Ternary alloy on the star lattice: how to share the energy among clusters

The infinite star lattice has sites (0,−5), (−5,0), (5,0), (3,1), (1,3), (0,5), repeated with periods (4,4) and (−4,8), with metric R² = x² + xy + y². Each site holds an atom X, Y or Z. An X or Y has the energy −μ, and a pair of them has V, labelled by its symmetry class and species. Z has no energy.

class | R² | example | pairs per site
1 | 3 | (5,0) to (3,1) | 1
2 | 4 | (3,1) to (1,3) | 1/2

Bound the ground-state energy per site, E₀, for (V₁_XX, V₁_YY, V₁_XY, V₂_XX, V₂_YY, V₂_XY, μ_X, μ_Y) = (12, 8, 2, 4, 6, 2, 4, 3), (10, 4, 1, 7, −3, 6, 6, 6) and (6, 4, 6, 2, 1, −3, 9, 8).

With θ and P the fractions of sites and of ordered pairs that hold those species, the energy per site is E = V₁_XX P₁_XX + V₁_YY P₁_YY + 2V₁_XY P₁_XY + (1/2)V₂_XX P₂_XX + (1/2)V₂_YY P₂_YY + V₂_XY P₂_XY − μ_X θ_X − μ_Y θ_Y. If a cluster's energy ε averages to E over its symmetry images, then E₀ ≥ min ε. Equal shares divide each coefficient by the number of such terms in the cluster. Optimized shares, from a linear program, move weight between terms that are congruent under the lattice's symmetries. Consistent marginals also allow differences of congruent products that are not in H, which average to zero too. Every bound is checked exactly on all states. The clusters need not be nested, and a site's letter also stands for its value.

sites | cluster | terms in θ_X, θ_Y, P₁_XX, P₁_YY, P₁_XY, P₂_XX, P₂_YY, P₂_XY | states up to symmetry
4 | a (4,−1), b (5,0), c (3,1), d (1,3) | 4, 4, 3, 3, 6, 1, 1, 2 | 54
6 | a (4,−1), b (5,0), c (3,1), d (1,3), e (−1,4), f (0,5) | 6, 6, 6, 6, 12, 1, 1, 2 | 216

For (12, 8, 2, 4, 6, 2, 4, 3), take species Y where 4x − y ≡ 4 mod 12; species X for 7, 11; otherwise species Z (6-site cell). Its moments (θ_X, θ_Y, P₁_XX, P₁_YY, P₁_XY, P₂_XX, P₂_YY, P₂_XY) are (1/3, 1/6, 0, 0, 1/12, 0, 0, 0), so E₀ ≤ −3/2. The table gives a lowest state of each cluster under equal shares, and its lower bounds. Gaps, in brackets, are relative to the ordering energy (a uniformly random configuration’s energy minus this one’s), 10/9 + 3/2 = 47/18. Consistent marginals gain nothing over optimized shares on these clusters.

sites | lowest state | equal | optimized
4 | XYZX | −25/12 (22%) | −3/2
6 | ZXYZXY | −5/3 (6.4%) | −3/2

So E₀ = −3/2. On 4 sites equal shares pick XYZX, which, averaged over the cluster's symmetries, gives ⟨cˣ⟩ = 0 but ⟨dˣ⟩ = 1 (aˣ is 1 if a holds X, and otherwise 0), although these are congruent.

For (10, 4, 1, 7, −3, 6, 6, 6), take species X where 2x + y ≡ 4 mod 6; species Z for 2; otherwise species Y (6-site cell). Its moments are (1/6, 2/3, 0, 1/3, 1/6, 0, 2/3, 0), so E₀ ≤ −13/3. Gaps, in brackets, are relative to the ordering energy, −4/3 + 13/3 = 3. Consistent marginals gain nothing over optimized shares on these clusters.

sites | lowest state | equal | optimized
4 | ZXYY | −17/3 (44%) | −13/3
6 | XYYYXY | −11/2 (39%) | −13/3

So E₀ = −13/3. On 4 sites equal shares pick ZXYY, which gives ⟨aˣ⟩ = 1/2 but ⟨dˣ⟩ = 0.

For (6, 4, 6, 2, 1, −3, 9, 8), take species Z at (9,−20), (1,−9), (7,−7), (5,−5), (11,−3), (−8,−1), (9,−1), (−5,0), (29,0), (31,0), (−16,1), (3,1), (15,1), (−16,3), (1,3), (−25,4), (−9,8), (4,9), (1,20), (0,31); species Y at (1,−21), (0,−19), (5,−17), (3,−16), (4,−15), (9,−13), (11,−8), (0,−5), (1,−4), (−1,−3), (4,−1), (−19,0), (5,0), (19,0), (−28,1), (−21,1), (20,1), (−4,3), (8,3), (−13,4), (−3,4), (9,4), (−5,5), (7,5), (−19,7), (0,7), (−21,8), (1,8), (−20,9), (−1,9), (−15,11), (−8,11), (1,15), (0,17); otherwise species X, with periods (12,12), (−24,36) (90-site cell). Its moments are (2/5, 17/45, 1/5, 16/45, 0, 0, 0, 17/45), so E₀ ≤ −77/15. Gaps, in brackets, are relative to the ordering energy, −61/18 + 77/15 = 157/90. Consistent marginals gain nothing over optimized shares on these clusters.

sites | lowest state | equal | optimized
4 | ZYYX | −77/12 (74%) | −26/5 (3.8%)
6 | ZXXYZY | −11/2 (21%) | −26/5 (3.8%)

So −26/5 ≤ E₀ ≤ −77/15.

The linear programs took 0.06 s on 4 sites and 0.07 s on 6 sites.